Five particles on a line with contact forces, of masses 1, 1, 1, 1 and ∞

In the 1D continuum (ħ = 1), five particles with masses 1, 1, 1, 1 and ∞ have
H = p₁²/2 + p₂²/2 + p₃²/2 + p₄²/2 − 6δ(x₁₂) − δ(x₁₃) − δ(x₁₄) − δ(x₁₅) − δ(x₂₃) − δ(x₂₄) − δ(x₂₅) − 4δ(x₃₄) − 2δ(x₃₅) − 2δ(x₄₅).
E is the bottom of the spectrum, with particle 5 fixed, with no exchange symmetry imposed. Here xᵢⱼ = xᵢ − xⱼ.

Final and intermediate bounds are rounded outwards (lower ones down, upper ones up). Percentage gaps come from the printed bounds.

1. Pairs. If the momentum k is conjugate to a separation x, the lowest level of ak² − gδ(x) is −g²/(4a). A sum of such terms is at least the sum of their minima, and repulsions can be dropped. If each particle splits its kinetic energy equally among its pairs, they get a = 1/4, 1/4, 1/4, 1/8, 1/4, 1/4, 1/8, 1/4, 1/8, 1/8, and E ≥ −(36/(1/4) + 4/(1/4) + 2/(1/8) + 16/(1/4) + 2·4/(1/8))/4 = −76.

2. Local energy. The kinks of ψ = exp(−(1/2)(6|x₁₂| + |x₁₃| + |x₁₄| + 2|x₁₅| + |x₂₃| + |x₂₄| + 2|x₂₅| + 4|x₃₄| + 4|x₃₅| + 4|x₄₅|)) cancel every δ. With the particles in a given order, ψ decays along each gap at a rate that sums the coefficients across it. Let Q = Σ (change of rate at a particle)²/(its mass). With rates in units of 1/2, Hψ/ψ = −(1/8)Q. Up to symmetry, with relative multiplicities marked ×, the orders are
12345 (×2): rates 10, 8, 14, 12; Q = 10² + 2² + 6² + 2² = 144
12354 (×2): rates 10, 8, 14, 10; Q = 10² + 2² + 6² + 10² = 240
12534 (×2): rates 10, 8, 12, 10; Q = 10² + 2² + 2² + 10² = 208
13245 (×2): rates 10, 18, 14, 12; Q = 10² + 8² + 4² + 2² = 184
13254 (×2): rates 10, 18, 14, 10; Q = 10² + 8² + 4² + 10² = 280
13425 (×2): rates 10, 18, 18, 12; Q = 10² + 8² + 6² = 200
13452 (×2): rates 10, 18, 18, 10; Q = 10² + 8² + 10² = 264
13524 (×2): rates 10, 18, 18, 10; Q = 10² + 8² + 8² + 10² = 328
13542: rates 10, 18, 18, 10; Q = 10² + 8² + 8² + 10² = 328
15234 (×2): rates 10, 18, 12, 10; Q = 10² + 6² + 2² + 10² = 240
15324 (×2): rates 10, 18, 18, 10; Q = 10² + 8² + 10² = 264
31245 (×2): rates 10, 18, 14, 12; Q = 10² + 8² + 4² + 2² = 184
31254 (×2): rates 10, 18, 14, 10; Q = 10² + 8² + 4² + 10² = 280
31425 (×2): rates 10, 18, 18, 12; Q = 10² + 8² + 6² = 200
31524: rates 10, 18, 18, 10; Q = 10² + 8² + 8² + 10² = 328
34125 (×2): rates 10, 12, 18, 12; Q = 10² + 2² + 6² + 6² = 176
By Barta's inequality a worst order, 13524, gives E ≥ −(1/8)·328 = −41.

3. The same ψ as a trial state. An order's weight is its relative multiplicity (1 unless marked) over the product of its rates:
Σ weights = 2/13440 + 2/11200 + 2/9600 + 2/30240 + 2/25200 + 2/38880 + 2/32400 + 2/32400 + 1/32400 + 2/21600 + 2/32400 + 2/30240 + 2/25200 + 2/38880 + 1/32400 + 2/25920 ≤ 0.0013463,
Σ weights·Q = 288/13440 + 480/11200 + 416/9600 + 368/30240 + 560/25200 + 400/38880 + 528/32400 + 656/32400 + 328/32400 + 480/21600 + 528/32400 + 368/30240 + 560/25200 + 400/38880 + 328/32400 + 352/25920 ≥ 0.30586,
so E ≤ −(1/8)·0.30586/0.0013463 ≤ −28.39.

Result: −41 ≤ E ≤ −28.39. Relative to the trial state's total binding, 28.39, the gaps are 168% (equal shares) and 44.4% (local energy). Orders equivalent to 13524 hold 4.6% of ψ², and those equivalent to 12534, with the largest weight, hold 15.5%.

The same argument bounds each pair of fragments. Their largest Q add up to one of these values, each shown for one split:
2345 and 1: 9² + 2² + 9² = 166
1245 and 3: 9² + 4² + 9² = 178
1234 and 5: 8² + 4² + 4² + 8² = 160
345 and 12: 8² + 8² + 6² + 6² = 200
245 and 13: 3² + 5² + 1² + 1² = 36
234 and 15: 5² + 5² + 2² = 54
124 and 35: 7² + 7² + 4² = 114
So the break-up threshold is at least −(1/8)·200 = −25, and the cluster is bound by at least 3.39.

Second case. Five particles with masses 1, 1, 1, 1 and ∞ have
H = p₁²/2 + p₂²/2 + p₃²/2 + p₄²/2 − 3δ(x₁₂) − 6δ(x₁₃) − 6δ(x₁₄) − 2δ(x₁₅) − 6δ(x₂₃) − 6δ(x₂₄) − 2δ(x₂₅) − δ(x₃₅) − δ(x₄₅).

1. Pairs. If each particle splits its kinetic energy equally among its attractive pairs, they get a = 1/4, 7/24, 7/24, 1/8, 7/24, 7/24, 1/8, 1/6, 1/6, and E ≥ −(9/(1/4) + 4·36/(7/24) + 2·4/(1/8) + 2/(1/6))/4 = −1060/7 ≥ −151.43.

2. Local energy. The kinks of ψ = exp(−(1/2)(3|x₁₂| + 6|x₁₃| + 6|x₁₄| + 4|x₁₅| + 6|x₂₃| + 6|x₂₄| + 4|x₂₅| + 2|x₃₅| + 2|x₄₅|)) cancel every δ. With rates in units of 1/2, Hψ/ψ = −(1/8)Q. Up to symmetry, with relative multiplicities marked ×, the orders are
12345 (×2): rates 19, 32, 22, 12; Q = 19² + 13² + 10² + 10² = 730
12354 (×2): rates 19, 32, 22, 14; Q = 19² + 13² + 10² + 14² = 826
12534 (×2): rates 19, 32, 28, 14; Q = 19² + 13² + 14² + 14² = 922
13245 (×2): rates 19, 21, 22, 12; Q = 19² + 2² + 1² + 10² = 466
13254 (×2): rates 19, 21, 22, 14; Q = 19² + 2² + 1² + 14² = 562
13425 (×2): rates 19, 21, 23, 12; Q = 19² + 2² + 2² + 11² = 490
13452 (×2): rates 19, 21, 23, 19; Q = 19² + 2² + 2² + 19² = 730
13524 (×2): rates 19, 21, 21, 14; Q = 19² + 2² + 7² + 14² = 610
13542: rates 19, 21, 21, 19; Q = 19² + 2² + 2² + 19² = 730
15234 (×2): rates 19, 23, 28, 14; Q = 19² + 5² + 14² + 14² = 778
15324 (×2): rates 19, 23, 21, 14; Q = 19² + 2² + 7² + 14² = 610
31245 (×2): rates 14, 21, 22, 12; Q = 14² + 7² + 1² + 10² = 346
31254 (×2): rates 14, 21, 22, 14; Q = 14² + 7² + 1² + 14² = 442
31425 (×2): rates 14, 21, 23, 12; Q = 14² + 7² + 2² + 11² = 370
31524: rates 14, 21, 21, 14; Q = 14² + 7² + 7² + 14² = 490
34125 (×2): rates 14, 28, 23, 12; Q = 14² + 14² + 5² + 11² = 538
By Barta's inequality the worst order, 12534, gives E ≥ −(1/8)·922 = −115.25.

3. The same ψ as a trial state.
Σ weights = 2/160512 + 2/187264 + 2/238336 + 2/105336 + 2/122892 + 2/110124 + 2/174363 + 2/117306 + 1/159201 + 2/171304 + 2/128478 + 2/77616 + 2/90552 + 2/81144 + 1/86436 + 2/108192 ≤ 0.00024956,
Σ weights·Q = 1460/160512 + 1652/187264 + 1844/238336 + 932/105336 + 1124/122892 + 980/110124 + 1460/174363 + 1220/117306 + 730/159201 + 1556/171304 + 1220/128478 + 692/77616 + 884/90552 + 740/81144 + 490/86436 + 1076/108192 ≥ 0.13789,
so E ≤ −(1/8)·0.13789/0.00024956 ≤ −69.06.

Result: −115.25 ≤ E ≤ −69.06. Relative to the trial state's total binding, 69.06, the gaps are 119% (equal shares) and 66.9% (local energy). Orders equivalent to 12534 hold 3.4% of ψ², and those equivalent to 31245, with the largest weight, hold 10.3%.

The same argument bounds each pair of fragments. Their largest Q add up to one of these values, each shown for one split:
2345 and 1: 16² + 8² + 8² = 384
1245 and 3: 13² + 7² + 14² = 414
1234 and 5: 15² + 9² + 12² + 12² = 594
345 and 12: 2² + 2² + 3² + 3² = 26
245 and 13: 10² + 8² + 6² + 6² = 236
234 and 15: 12² + 6² + 6² + 4² = 232
125 and 34: 7² + 7² = 98
124 and 35: 9² + 3² + 12² + 2² = 238
So the break-up threshold is at least −(1/8)·594 = −74.25, which is too low for −69.06 to prove binding.

Third case. Five particles with masses 1, 1, 1, 1 and ∞ have
H = p₁²/2 + p₂²/2 + p₃²/2 + p₄²/2 − δ(x₁₂) − 6δ(x₁₃) − 6δ(x₁₄) − 6δ(x₁₅) − 6δ(x₂₃) − 6δ(x₂₄) − 6δ(x₂₅) − δ(x₃₄) − 6δ(x₃₅) − 6δ(x₄₅).

1. Pairs. If each particle splits its kinetic energy equally among its pairs, they get a = 1/4, 1/4, 1/4, 1/8, 1/4, 1/4, 1/8, 1/4, 1/8, 1/8, and E ≥ −(2/(1/4) + 4·36/(1/4) + 4·36/(1/8))/4 = −434.

2. Local energy. The kinks of ψ = exp(−(1/2)(|x₁₂| + 6|x₁₃| + 6|x₁₄| + 12|x₁₅| + 6|x₂₃| + 6|x₂₄| + 12|x₂₅| + |x₃₄| + 12|x₃₅| + 12|x₄₅|)) cancel every δ. With rates in units of 1/2, Hψ/ψ = −(1/8)Q. Up to symmetry, with relative multiplicities marked ×, the orders are
12345 (×2): rates 25, 48, 49, 48; Q = 25² + 23² + 1² + 1² = 1156
12354 (×2): rates 25, 48, 49, 25; Q = 25² + 23² + 1² + 25² = 1780
12534 (×2): rates 25, 48, 48, 25; Q = 25² + 23² + 23² + 25² = 2308
13245 (×2): rates 25, 38, 49, 48; Q = 25² + 13² + 11² + 1² = 916
13254 (×2): rates 25, 38, 49, 25; Q = 25² + 13² + 11² + 25² = 1540
13425 (×2): rates 25, 38, 49, 48; Q = 25² + 13² + 11² + 1² = 916
13452 (×2): rates 25, 38, 49, 25; Q = 25² + 13² + 11² + 25² = 1540
13524 (×2): rates 25, 38, 38, 25; Q = 25² + 13² + 13² + 25² = 1588
13542: rates 25, 38, 38, 25; Q = 25² + 13² + 13² + 25² = 1588
15234 (×2): rates 25, 49, 48, 25; Q = 25² + 1² + 23² + 25² = 1780
15324 (×2): rates 25, 49, 38, 25; Q = 25² + 11² + 13² + 25² = 1540
31245 (×2): rates 25, 38, 49, 48; Q = 25² + 13² + 11² + 1² = 916
31254 (×2): rates 25, 38, 49, 25; Q = 25² + 13² + 11² + 25² = 1540
31425 (×2): rates 25, 38, 49, 48; Q = 25² + 13² + 11² + 1² = 916
31524: rates 25, 38, 38, 25; Q = 25² + 13² + 13² + 25² = 1588
34125 (×2): rates 25, 48, 49, 48; Q = 25² + 23² + 1² + 1² = 1156
By Barta's inequality the worst order, 12534, gives E ≥ −(1/8)·2308 = −288.5.

3. The same ψ as a trial state.
Σ weights = 2/2822400 + 2/1470000 + 2/1440000 + 2/2234400 + 2/1163750 + 2/2234400 + 2/1163750 + 2/902500 + 1/902500 + 2/1470000 + 2/1163750 + 2/2234400 + 2/1163750 + 2/2234400 + 1/902500 + 2/2822400 ≤ 0.000020415,
Σ weights·Q = 2312/2822400 + 3560/1470000 + 4616/1440000 + 1832/2234400 + 3080/1163750 + 1832/2234400 + 3080/1163750 + 3176/902500 + 1588/902500 + 3560/1470000 + 3080/1163750 + 1832/2234400 + 3080/1163750 + 1832/2234400 + 1588/902500 + 2312/2822400 ≥ 0.030591,
so E ≤ −(1/8)·0.030591/0.000020415 ≤ −187.3.

Result: −288.5 ≤ E ≤ −187.3. Relative to the trial state's total binding, 187.3, the gaps are 132% (equal shares) and 54.0% (local energy). Orders equivalent to 12534 hold 6.8% of ψ², and those equivalent to 13524, with the largest weight, hold 10.9%.

The same argument bounds each pair of fragments. Their largest Q add up to one of these values, each shown for one split:
2345 and 1: 24² + 17² + 19² = 1226
1234 and 5: 13² + 11² + 11² + 13² = 580
345 and 12: 13² + 13² + 1² + 1² = 340
245 and 13: 18² + 18² + 6² + 6² = 720
234 and 15: 12² + 5² + 7² + 12² = 362
So the break-up threshold is at least −(1/8)·1226 ≥ −153.3, and the cluster is bound by at least 34.